Lower bounds from smaller clusters, for charges (−1, −1, −1, −1, +4) of masses (2, 2, 2, 1.5, 1) in a plane

Five point charges move in a continuous plane, with H = Σ pᵢ²/2mᵢ + Σᵢ<ⱼ qᵢqⱼ/rᵢⱼ and ħ = 1. Particles 1 to 5 have charges −1, −1, −1, −1, +4 and masses 2, 2, 2, 1.5, 1. E is the bottom of the spectrum, at zero total momentum. No exclusion principle is imposed, as if identical particles were bosons or all had different internal states. Labels such as 15 name groups of particles. Bound E by splitting H.

Bounds are rounded outwards (lower ones down, upper ones up), with each ν in the sums over pairs rounded down. Gaps, and percentages of them, come from the printed numbers.

If H is split into pieces, E is at least the sum of their ground energies. An attraction −g/r with kinetic energy νk²/2, where the momentum k is conjugate to the separation, has the ground energy −2g²/ν. An isolated pair has ν = 1/mᵢ + 1/mⱼ:
attracting pairs | g | ν | energy alone
15, 25, 35 | 4 | 1.5 | −64/3
45 | 4 | 5/3 | −19.2

Drop the repulsions (12, 13, 14, 23, 24, 34) and divide each particle's kinetic energy equally among its attractions. Rounded down, the pairs get ν₁₅ = ν₂₅ = ν₃₅ = 0.75; ν₄₅ = 11/12, so E ≥ −2[3 × 16/0.75 + 16/(11/12)] ≥ −162.91. Better, particle 5 gives 0.29 to 15, 0.29 to 25, 0.29 to 35 and 0.13 to 45. Then ν₁₅ = ν₂₅ = ν₃₅ = 0.79; ν₄₅ = 0.7966, and E ≥ −2[3 × 16/0.79 + 16/0.7966] ≥ −161.69.

At zero total momentum p₁ can be eliminated, and any combination Σcₙpₙ with cⱼ − cᵢ = 1 (and c₁ = 0) is conjugate to the separation of i and j. A semidefinite program picks
k₁₅ = 0.662p₂ + 0.662p₃ + 0.66p₄ + p₅, ν₁₅ = 1.14
k₂₅ = −0.662p₂ − 0.001p₄ + 0.338p₅, ν₂₅ = 1.14
k₃₅ = −0.662p₃ − 0.001p₄ + 0.338p₅, ν₃₅ = 1.14
k₄₅ = −0.725p₄ + 0.275p₅, ν₄₅ = 1.268
To three decimals, Σνk² is 0.999p₂² + 0.999p₃² + 1.163p₄² + 1.496p₅² + 0.999p₂·p₃ + 0.998p₂·p₄ + 0.999p₂·p₅ + 0.998p₃·p₄ + 0.999p₃·p₅ + 0.998p₄·p₅, and twice the kinetic energy is p₂² + p₃² + 1.167p₄² + 1.5p₅² + p₂·p₃ + p₂·p₄ + p₂·p₅ + p₃·p₄ + p₃·p₅ + p₄·p₅. Unrounded, the latter minus the former is positive semidefinite. So E ≥ −2[3 × 16/1.14 + 16/1.268] ≥ −109.45.

A triple can also keep part of a repulsion. Each takes a positive part of the kinetic form, which fixes its three ν (rounded here, with their shares of the isolated values; the rest of each is spent in triples that lack that pair). Its energy is at least inf (hφ)/φ for its Hamiltonian h and any φ > 0 (Barta). Here log φ is a polynomial of 255 terms in compactified distances, and Bernstein expansions verify the infimum. With optimized shares:
125 (and likewise 135, 235): potential −1.4/r₁₅ − 1.4/r₂₅ + 1/r₁₂, with ν₁₅ = 0.4737 (32%), ν₂₅ = 0.4737 (32%), ν₁₂ = 0.1994 (20%). Its pair 15 alone would have −8.275, and the triple is above −11.504.
145 (and likewise 245, 345): potential −1.2/r₁₅ − (4/3)/r₄₅ + 1/r₁₄, with ν₁₅ = 0.4004 (27%), ν₄₅ = 0.4936 (30%), ν₁₄ = 0.2153 (18%). Its pair 45 alone would have −7.203, and the triple is above −9.500.
So E ≥ −3 × 11.504 − 3 × 9.500 ≥ −63.02.

From above, 300 correlated Gaussians give E ≤ −57.89, in ball arithmetic. Relative to that energy:
pieces | E ≥ | gap | seconds
pairs, equal shares | −162.91 | 181% | –
pairs, tuned shares | −161.69 | 179% | –
pairs, mixed momenta | −109.45 | 89% | 0.02
triples | −63.02 | 8.9% | 88
Thus −63.02 ≤ E ≤ −57.89, from the row for triples. Triples close 90% of the gap that pairs leave.

The rest is uncertified. The triples' own trial energies add up to −62.43, so up to about 12% of their gap comes from bounding them, and the rest from the splitting. With the repulsions dropped, the best triples would give about −106. In the Gaussian state the repulsion is 18.3 (12, 13, 23) and 16.0 (14, 24, 34), or 67% of the pairs' gap of 51.56. Each triple's mean in that state exceeds its bound. The last column is the loss, relative to |E|, of the best splitting without that triple and its copies.
triple | mean | excess, over all copies | loss without it
125 (×3) | −10.634 | 2.610 | 38%
145 (×3) | −8.666 | 2.502 | 33%

The relaxations' optimal ⟨1/r⟩, beside the Gaussian state's:
pairs | coupling | pairs' optimum | triples' optimum | Gaussians
12, 13, 23 | +1 | dropped | 5.3 | 6.09
14, 24, 34 | +1 | dropped | 4.6 | 5.33
15, 25, 35 | −4 | 14.0 | 10 | 9.80
45 | −4 | 12.6 | 8.5 | 8.11